A lower bound from overlapping impurity models for an 11-site piece of the triangular lattice in the Hubbard model

The sites, with one orbital each, lie on a triangular grid:

               1
 2   3   4   5   6
   7       8   9
10  11

The 16 nearest-neighbour bonds are 2–3–4–5–6, 8–9, 10–11, 1–5, 1–6, 2–7, 3–7, 4–8, 5–8, 5–9, 6–9, 7–10 and 7–11. The Hamiltonian is H = −t Σ hᵢⱼ + U Σ nᵢ↑nᵢ↓, where hᵢⱼ = Σσ (c†ᵢσ cⱼσ + h.c.) hops along a bond. Here t = −1 and U = 6, so energies are in units of |t|.

We bound E₀, the lowest energy of this finite lattice model with nine electrons, by writing H as small impurity models plus free electrons.

Bounds are rounded outwards (lower ones down, upper ones up). Gaps and their percentages come from the printed numbers.

The one-electron levels are −2.023, −1.589, −1.514, −1.307, −1, −0.716, 0.144, 0.818, 1.318, 2.598 and 3.271, so nine free electrons leave an open shell, with one in the orbital at −1. The best determinant found gives −6.862 and a Lanczos vector of spin 1/2 over 152,460 determinants gives E₀ ≤ −8.143. The difference, 1.281, serves as the correlation energy.

Let P be the spin-summed density matrix of free electrons at a temperature τ. For τ = 1, the best of seven tried for single sites, the chemical potential is −0.74 and the occupations, each rounded from its full value, are 1.57, 1.40, 1.37, 1.28, 1.13, 0.99, 0.59, 0.35, 0.23, 0.07 and 0.04. In P, site i is tied to just one other orbital, its bath fᵢ ∝ Σ Pᵢⱼcⱼ over j ≠ i. Since 6n↑n↓ = 3(n − 1)² + 3(n − 1), we take from H, for each site, the two-orbital piece 3(nᵢ − 1)² − vΣσ(c†ᵢσfᵢσ + h.c.) + a(nᵢ − 1) + b(Σσ f†ᵢσfᵢσ − 1), with fᵢ normalized. What remains has no interaction, and the lowest energies of all the parts add up to a lower bound, although the fᵢ overlap. A piece's lowest energy is taken over all electron numbers. Below, fᵢ is row i of 100P, rounded and without its smallest entries, for the first of the equivalent sites; v, a and b are tuned; and the slack is the piece's mean in the symmetry-averaged trial state less its bound.

sites | fᵢ ∝ | v | a | b | energy ≥ | slack
1 | −33c₆ − 32c₅ + 11c₉ + 8c₈ + 4c₄ | 0.5 | 2.32 | 0.24 | −0.4595 | 0.096
2 | −33c₃ − 33c₇ + 7c₁₀ + 7c₁₁ + 6c₄ | 0.51 | 2.28 | 0.24 | −0.4608 | 0.081
3 | −36c₄ − 33c₂ − 31c₇ + 6c₁₀ + 6c₁₁ + 5c₈ + 4c₅ + 2c₉ | 0.74 | 2.14 | 0.41 | −0.7502 | 0.123
4 | −36c₃ − 32c₈ − 30c₅ + 10c₉ + 8c₆ + 6c₂ + 5c₇ + 4c₁ | 0.7 | 2.15 | 0.37 | −0.6918 | 0.144
5 | −32c₁ − 30c₄ − 27c₆ − 27c₈ − 25c₉ + 4c₃ | 1.06 | 2.1 | 0.68 | −1.2121 | 0.189
6 | −33c₁ − 32c₉ − 27c₅ + 11c₈ + 8c₄ | 0.65 | 2.18 | 0.33 | −0.6292 | 0.113
7 | −33c₂ − 32c₁₀ − 32c₁₁ − 31c₃ + 5c₄ | 1.03 | 2.11 | 0.65 | −1.1661 | 0.135
8 | −32c₄ − 32c₉ − 27c₅ + 11c₆ + 8c₁ + 5c₃ | 0.64 | 2.16 | 0.33 | −0.6121 | 0.118
9 | −32c₆ − 32c₈ − 25c₅ + 11c₁ + 10c₄ + 2c₃ | 0.6 | 2.19 | 0.3 | −0.5626 | 0.136
10, 11 | −35c₁₁ − 32c₇ + 7c₂ + 6c₃ | 0.55 | 2.28 | 0.27 | −0.5150 | 0.080

The 11 pieces add up to at least −7.5744. H's one-body matrix less theirs has eigenvalues e = −2.999, −2.722, −2.633, −2.632, −2.630, −2.627, −2.625, −2.592, −2.555, −2.366 and −1.899, and the remainder is Σ e(n − 1) over those orbitals, plus (U/2)(9 − 11) = −6. With 9 electrons Σ e(n − 1) is at least 3.678, so E₀ ≥ −6 + 3.678 − 7.5744 = −9.8964. The 11 pieces' slacks add up to 1.295, which is 74% of the 1.7534 between this and the upper bound.

With P unrounded, τ sets how far the baths reach. A piece can also be a bond with its baths (orthogonalized to it and each other), any one-body terms and tuned shares of U. Each bound is found and verified in about 0.3 s for sites and 2.0 s for bonds, and gaps are shares of the correlation energy.

τ | neighbours' share of Σ Pᵢⱼ², i ≠ j | E₀ ≥ from 11 sites | gap | E₀ ≥ from 16 bonds | gap
0.1 | 74% | −11.835 | 288% | −9.468 | 103%
0.2 | 78% | −11.324 | 248% | −9.422 | 100%
0.3 | 82% | −10.842 | 211% | −9.353 | 94%
0.5 | 87% | −10.304 | 169% | −9.224 | 84%
0.7 | 91% | −10.089 | 152% | −9.131 | 77%
1 | 95% | −9.898 | 137% | −9.068 | 72%
2 | 99% | −9.909 | 138% | −9.116 | 76%

Without baths, the bounds and gaps are −13.697 (434%) for sites, −12.294 (324%) for bonds, −9.915 (138%) for triples and −9.121 (76%) for connected sets of four. At best, −9.068 ≤ E₀ ≤ −8.143. At other U, the best of those temperatures give:

U | best determinant | E₀ ≤ | τ | E₀ ≥ from sites | gap | τ | E₀ ≥ from bonds | gap
0.5 | −12.9568 | −12.9950 | 0.1 | −13.1466 | 397% | 0.1 | −13.0249 | 78%
1 | −12.062 | −12.214 | 0.5 | −12.512 | 196% | 0.1 | −12.318 | 68%
2 | −10.355 | −10.907 | 1 | −11.489 | 105% | 0.7 | −11.212 | 55%
4 | −7.920 | −9.147 | 1 | −10.365 | 99% | 1 | −9.803 | 53%
8 | −6.276 | −7.542 | 2 | −9.610 | 163% | 1 | −8.634 | 86%